A wire network of seven cells at flux 1/4 per square

· 1 · · ·
1 1 · · ·
2 1 1 3 4
5 1 6 · ·
7 1 · · ·

Equal digits mark the unit squares of one cell, and thin wires follow the cells' outlines. With f = 1/4 flux quanta per square, bound the lowest eigenvalue λ of (−i d/ds − a)², where a is the vector potential along a wire and junctions are Kirchhoff. In a superconductor, λ sets the Little–Parks shift of Tc.

Bounds are rounded outwards (lower ones down, upper ones up). Percentages come from the printed bounds.

From the picture's lower left corner, the junctions are at A(0, 3), B(3, 3), C(4, 3), D(0, 2), E(1, 2), F(3, 2), G(4, 2), H(0, 1), I(1, 1), J(2, 1), K(1, 0). A ring of length P whose flux is δ from an integer costs at least (2πδ/P)². Share out each wire's kinetic energy among rings:

cells enclosed | wires | P | flux | level | share | share×level ≥
2 | AD AE DE | 4 | 1/4 | π²/64 | 1/4 | 0.0385
3 | BC BF CG FG | 4 | 1/4 | π²/64 | 1/4 | 0.0385
4 | CG CG′ | 4 | 1/4 | π²/64 | 1/4 | 0.0385
5 | DE DH EI HI | 4 | 1/4 | π²/64 | 1/4 | 0.0385
6 | FJ FJ′ | 4 | 1/4 | π²/64 | 1/4 | 0.0385
7 | HI HK IK | 4 | 1/4 | π²/64 | 1/4 | 0.0385
1, 2, 5, 6 | AB AD BF DH FJ HI IK JK | 16 | 5/2 | π²/256 | 1/4 | 0.0096
1, 2, 5, 7 | AB AD BF DH FJ′ HK JK | 16 | 5/2 | π²/256 | 1/2 | 0.0192
1, 3, 6, 7 | AB AE BC CG EI FG FJ HI HK JK | 20 | 5/2 | π²/400 | 1/4 | 0.0061

No wire's shares may exceed 1 in all, and each wire collects share×level from every ring through it. The phase θ is for later.

wire | cells beside it | ℓ | θ = 2πf∫x dy | share used | cost per probability
AB | 1 | 7 | −3π/2 | 1 | 0.0096 + 0.0192 + 0.0061 = 0.0349
AD | 2 | 1 | 0 | 1 | 0.0385 + 0.0096 + 0.0192 = 0.0673
AE | 1, 2 | 2 | −π/2 | 1/2 | 0.0385 + 0.0061 = 0.0446
BC | 3 | 1 | 0 | 1/2 | 0.0385 + 0.0061 = 0.0446
BF | 1, 3 | 1 | −3π/2 | 1 | 0.0385 + 0.0096 + 0.0192 = 0.0673
CG | 3, 4 | 1 | −2π | 3/4 | 0.0385 + 0.0385 + 0.0061 = 0.0831
CG′ | 4 | 3 | −5π/2 | 1/4 | 0.0385
DE | 2, 5 | 1 | 0 | 1/2 | 0.0385 + 0.0385 = 0.0770
DH | 5 | 1 | 0 | 1 | 0.0385 + 0.0096 + 0.0192 = 0.0673
EI | 1, 5 | 1 | −π/2 | 1/2 | 0.0385 + 0.0061 = 0.0446
FG | 3 | 1 | 0 | 1/2 | 0.0385 + 0.0061 = 0.0446
FJ | 6 | 2 | −3π/2 | 3/4 | 0.0385 + 0.0096 + 0.0061 = 0.0542
FJ′ | 1, 6 | 2 | −π | 3/4 | 0.0385 + 0.0192 = 0.0577
HI | 5, 7 | 1 | 0 | 1 | 0.0385 + 0.0385 + 0.0096 + 0.0061 = 0.0927
HK | 7 | 2 | 0 | 1 | 0.0385 + 0.0192 + 0.0061 = 0.0638
IK | 1, 7 | 1 | −π/2 | 1/2 | 0.0385 + 0.0096 = 0.0481
JK | 1 | 2 | −π | 1 | 0.0096 + 0.0192 + 0.0061 = 0.0349

The cheapest wire bounds the whole, so λ ≥ 0.0349, set by AB and JK. From above, London's trial state has constant modulus. If its phase winds (2, 0, 0, 0, 0, 0, 0) times around the cells, its loop currents 2πj obey Kirchhoff's equations, with lengths as resistances and winding − flux as the source:

16j₁ − 2j₂ − j₃ − j₅ − 2j₆ − j₇ = 2 − 7/4
−2j₁ + 4j₂ − j₅ = −1/4
−j₁ + 4j₃ − j₄ = −1/4
−j₃ + 4j₄ = −1/4
−j₁ − j₂ + 4j₅ − j₇ = −1/4
−2j₁ + 4j₆ = −1/4
−j₁ − j₅ + 4j₇ = −1/4

Thus j ≈ (−0.02644, −0.10581, −0.09038, −0.08510, −0.12036, −0.07572, −0.09920), and Σj×(right side) ≈ 0.1375. Times 4π², over the total length 30, this gives λ ≤ 0.1810. The windings (3, 0, 0, 0, 0, 0, 0) give the next-lowest value, 0.2158.

Solving on each wire gives an exact count. The levels below k² number Σ⌊kℓ/π⌋ plus the negative pivots of the Hermitian matrix with diagonal Σ cot kℓ and off-diagonals −Σexp(iθ)/sin kℓ.

Here every kℓ is below π, so only the pivots count.

k | pivots, A to K | count
0.3245 | 3.45, 4.61, 4.49, 5.61, 4.05, 4.82, 2.05, 3.60, 3.99, 0.739, 0.0016 | 0
0.3246 | 3.44, 4.60, 4.49, 5.61, 4.04, 4.81, 2.04, 3.58, 3.97, 0.703, −0.167 | 1

The count gives 0.105300 ≤ λ ≤ 0.105366. The rings reach 33% of that upper bound, and London's exceeds it by 72%.

The three methods at this and other fields:

flux f | rings' bound, best shares | λ | London's bound | windings
1/16 | 0.0141 | 0.0275 to 0.0276 | 0.0288 | (1, 0, 0, 0, 0, 0, 0)
1/8 | 0.0203 | 0.0420 to 0.0421 | 0.0453 | (1, 0, 0, 0, 0, 0, 0)
3/16 | 0.0341 | 0.0814 to 0.0815 | 0.102 | (2, 0, 0, 0, 0, 0, 0)
1/4 | 0.0365 | 0.105300 to 0.105366 | 0.181 | (2, 0, 0, 0, 0, 0, 0)
3/8 | 0.0293 | 0.119 to 0.120 | 0.335 | (3, 0, 0, 0, 1, 0, 0)
1/2 | 0.0380 | 0.122 to 0.123 | 0.403 | (4, 0, 0, 1, 1, 0, 0)